Ground-state phase diagram of the Ising model on the fcc lattice

The infinite fcc lattice consists of the integer points (x, y, z) with x + y + z even, with metric R² = x² + y² + z². Each site has a spin σ = ±1, and H = Σ J σᵢσⱼ, counting each pair once, with couplings labelled by symmetry class.

class | R² | example | pairs per site
1 | 2 | (0,0,0) to (1,1,0) | 6
4 | 8 | (0,0,0) to (2,2,0) | 6

Bound the ground-state energy per site, E₀, for all real J₁ and J₄.

With spatial averages C = ⟨σᵢσⱼ⟩, the energy per site is E = 6J₁C₁ + 6J₄C₄. An inequality that holds in every state of a small cluster can be averaged over all the cluster's symmetry images. That makes it a linear constraint on these moments in any configuration, periodic or not. Below, a, b, c, … are the values on a cluster's sites, in order, and brackets give the classes of their pairs.

On the straight row a (0,0,0), b (1,1,0), c (2,2,0) [ab, bc in class 1; ac in 4], ⟨(a−b+c)²⟩ = 3 − 4C₁ + 2C₄ ≥ 1, as the sum is odd, so L₁ = 1 − 2C₁ + C₄ ≥ 0.
On the equilateral triangle a (2,0,0), b (0,2,0), c (0,0,2) [all pairs in class 4], (a+b+c)² ≥ 1 gives L₂ = 1 + 3C₄ ≥ 0.
On (0,0,0), (1,1,0), (1,0,1) [all pairs in class 1], (a+b+c)² ≥ 1 gives L₃ = 1 + 3C₁ ≥ 0.

These, with the obvious 1 − C₄ ≥ 0, enclose a polygon with 4 vertices. As E is linear, its least value at a vertex bounds E₀ from below.

vertex | k with Lₖ = 0 | C₁ | C₄ | E
I | 1 | 1 | 1 | 6J₁ + 6J₄
II | 3 | −1/3 | 1 | 6J₄ − 2J₁
III | 1, 2 | 1/3 | −1/3 | 2J₁ − 2J₄
IV | 2, 3 | −1/3 | −1/3 | −2J₁ − 2J₄

Periodic structures realize these:
I: σ = +1 everywhere.
II: σ = −1 only where y ≡ 0 mod 2 (2-site cell, L1₀ order).
III: σ = −1 only where z ≡ 0, 1 mod 4 (4-site cell).
IV: σ = −1 only where 2x + z ≡ 0, 1 mod 4 (4-site cell, chalcopyrite-like order).

As all 4 are realized, the bound is always exact. A realized vertex is a ground state wherever no adjacent vertex (in brackets) is lower:
I: J₁ ≤ 0 (II), J₁ + 2J₄ ≤ 0 (III).
II: J₁ ≥ 0 (I), J₄ ≤ 0 (IV).
III: J₁ + 2J₄ ≥ 0 (I), J₁ ≤ 0 (IV).
IV: J₄ ≥ 0 (II), J₁ ≥ 0 (III).

The last table starts from the box in which each moment has its own range, and admits the Lₖ by cluster size. It counts the region's vertices and those that a structure realizes. The searches whose results were kept took 1 s.

inequalities | vertices | realized | relative area
none | 4 | 1 | 3.00
up to 3 sites | 4 | 4 | 1.00